18 spin-polarized electrons on Haldane's sphere at 2l = 26 with Coulomb repulsion in the n = 1 level

N = 18 spin-polarized electrons share the 27 orbitals of one Landau level on a sphere, a finite shell with l = 13. That is one flux quantum below the value 2l = (3/2) N of the conjugate Laughlin ν = 2/3 state. With n_m the number of pairs of angular momentum 2l − m (m odd), and Haldane's pseudopotentials V_m as coefficients,
H = 0.4602 n₁ + 0.3595 n₃ + 0.2699 n₅ + 0.2297 n₇ + 0.2058 n₉ + 0.1898 n₁₁ + 0.1785 n₁₃ + 0.1702 n₁₅ + 0.1641 n₁₇ + 0.1596 n₁₉ + 0.1564 n₂₁ + 0.1543 n₂₃ + 0.1532 n₂₅.
These are the rounded values for 1/r (in units of e²/εℓ) in the n = 1 Landau level, with r the chord in magnetic lengths ℓ and radius √12. There is no neutralizing background. Bound the ground-state energy E.

Bounds are rounded outwards (lower ones down, upper ones up), and the certificate's constant down. Gaps come from the printed numbers, and the shares of the excess are rounded to sum to 100%.

The 13 numbers n_m ≥ 0 sum to 153. Spread evenly over the pair states they give 39.895, the mean energy of all 4,686,825 states. The occupations 011111111000000111111111100 of the L_z orbitals give E ≤ 39.186. An unrestricted determinant (0.3 s) gives E ≤ 39.112. The best vector in 94,257 occupation states (34 s) gives E ≤ 38.984. Gaps to the best upper bound are given as shares of the 0.911 gained below that mean.

Minimizing ⟨H⟩ over mean n_m, under conditions that every state obeys, bounds E from below. The rank-k density multipole has the square G_k = 18 + 2 Σ R_k(m) n_m ≥ 0, where the 6j symbol in R_k(m) = 27(−1)^m{13 13 26−m; 13 13 k} makes it a polynomial in x = (26 − m)(27 − m)/364 − 1: R₁ = x, R₂ = (1092 x² + 3 x − 364)/725. The nine holes form h_m = n_m − (1/3) w_m ≥ 0 pairs in a channel of w_m states, so n₁ ≥ 17, n₃ ≥ 47/3, n₅ ≥ 43/3 and so on.
With G₁ alone, the minimum 33.295 has n₇ ≈ 75.65 and n₉ ≈ 77.35, where R₁ ≈ 0.044, −0.159 and G₁ = 0. Dually, with rounded multipliers, every V_m ≥ 0.2245 + 0.1176 R₁, and Σ R_k n_m ≥ −9, so E ≥ 153·0.2245 − 9·0.1176 ≥ 33.290.
With G₁ and G₂ alone, the minimum 36.457 has n₅ ≈ 104.70, n₇ ≈ 10.45 and n₂₅ ≈ 37.86, where R₂ ≈ −0.392, −0.499, 0.984 and G₁ = G₂ = 0. Dually, again with rounded multipliers, every V_m ≥ 0.2504 + 0.1523 R₁ + 0.0550 R₂, so E ≥ 153·0.2504 − 9·0.2073 ≥ 36.445.
With G₁, …, G₃ alone, the minimum 38.338 has n₁ ≈ 18.38, n₅ ≈ 70.92, n₁₅ ≈ 46.97 and n₁₇ ≈ 16.74, where R₃ ≈ 0.049, −0.364, 0.314, 0.068 and G₁ = G₂ = G₃ = 0.
With G₁, …, G₄ alone, the minimum 38.440 has n₁ ≈ 21.15, n₅ ≈ 52.15, n₇ ≈ 19.79, n₁₅ ≈ 53.32 and n₂₅ ≈ 6.58, where R₄ ≈ −0.256, 0.111, 0.370, −0.430, 0.945 and G₁ = G₂ = G₃ = G₄ = 0.
Each row gives the bound, and the multipole that its minimum violates most, both from unrounded n_m.
conditions | E ≥ | gap | worst multipole | time
G_k, k ≤ 1 | 33.295 | 624% | G₂ = −129 | <1 ms
G_k, k ≤ 2 | 36.457 | 277% | G₃ = −133 | <1 ms
G_k, k ≤ 3 | 38.338 | 71% | G₇ = −59 | 1 ms
G_k, k ≤ 4 | 38.440 | 60% | G₇ = −74 | 1 ms
G_k, k ≤ 5 | 38.440 | 60% | G₇ = −74 | 2 ms
G_k, k ≤ 6 | 38.440 | 60% | G₇ = −74 | 2 ms
G_k, k ≤ 8 | 38.646 | 37% | G₉ = −32 | 3 ms
G_k, k ≤ 10 | 38.704 | 31% | G₁₃ = −33 | 6 ms
G_k, k ≤ 12 | 38.704 | 31% | G₁₃ = −33 | 6 ms
G_k, k ≤ 16 | 38.734 | 27% | G₁₉ = −5.3 | 10 ms
G_k, k ≤ 20 | 38.738 | 27% | all ≥ 0 | 10 ms
all G_k, holes | 38.793 | 21% | all ≥ 0 | 30 ms
Onsager's choice, subtracting the potential's own multipole expansion, gives 37.630 (gap 149%).

A rounded certificate for the full linear program subtracts
0.09434 G₁ + 0.04722 G₂ + 0.01629 G₃ + 0.00187 G₇ + 0.00044 G₁₃ + 0.00143 G₁₄ + 0.00208 G₁₅ + 0.00044 G₁₆ + 0.01372 h₃ + 0.00365 h₂₁ + 0.00708 h₂₃ + 0.01186 h₂₅
from H, leaving the constant −2.697270 and pair energies ≥ 0.271173. So E ≥ 153·0.271173 − 2.697270 ≥ 38.792. The best trial state's excess of 0.192 over that sits, by unrounded values, in h₃ (30%), G₃ (26%), G₂ (21%), G₇ (6%), G₁₅ (4%) and G₁ (3%), with the other 10% in smaller terms. The unrounded certificate, which isn't printed, proves the stronger 38.793.

For cubic O, O†O + OO† has no three-body part, so it constrains the n_m too. Its positivity for O = a†a†a† (T1: 35 blocks up to 5×5, 60 ms) leaves the bound as it is. Adding O = a†a†a (T2: 39 blocks up to 13×13, 0.2 s) gives 38.910 (gap 8.1%). In all, 38.910 ≤ E ≤ 38.984, with the lower bound from the run with T2, whose own certificate isn't printed.

The mean n_m for m ≤ 19 at each optimum, and the structure factor from all the unrounded n_m (uncertified):
m | x | spread evenly | linear program | + T1, T2 | best trial
1 | 0.79 | 22.23 | 17.97 | 19.32 | 18.07
3 | 0.52 | 20.49 | 15.67 | 16.51 | 19.84
5 | 0.27 | 18.74 | 32.01 | 23.74 | 23.12
7 | 0.04 | 17.00 | 14.50 | 19.24 | 17.63
9 | −0.16 | 15.26 | 13.67 | 15.86 | 14.29
11 | −0.34 | 13.51 | 10.98 | 12.95 | 12.60
13 | −0.50 | 11.77 | 9.28 | 10.73 | 11.63
15 | −0.64 | 10.03 | 13.49 | 9.32 | 10.78
17 | −0.75 | 8.28 | 9.69 | 8.17 | 9.28
19 | −0.85 | 6.54 | 8.74 | 6.79 | 7.08
G_k/18 for k = 1, …, 12, linear program: 0, 0, 0, 0.37, 1.53, 0.40, 0, 0.14, 0.33, 0.98, 1.01, 0.55.
+ T1, T2: 0.00, 0.03, 0.11, 0.90, 0.65, 0.32, 0.20, 0.31, 0.47, 0.63, 0.61, 0.49.
Best trial: 0.004, 0.05, 0.17, 0.42, 0.91, 0.49, 0.36, 0.39, 0.46, 0.53, 0.49, 0.39.

Adding ⟨H⟩ ≤ 38.984 and extremizing each quantity proves that every ground state has 17.00 ≤ ⟨n₁⟩ ≤ 20.79, 15.66 ≤ ⟨n₃⟩ ≤ 22.72, 2.09 ≤ ⟨G₅⟩ ≤ 22.63 and G₁ ≤ 0.781. As L(L + 1) = 182 G₁, its angular momentum is L ≤ 11, out of a possible 81.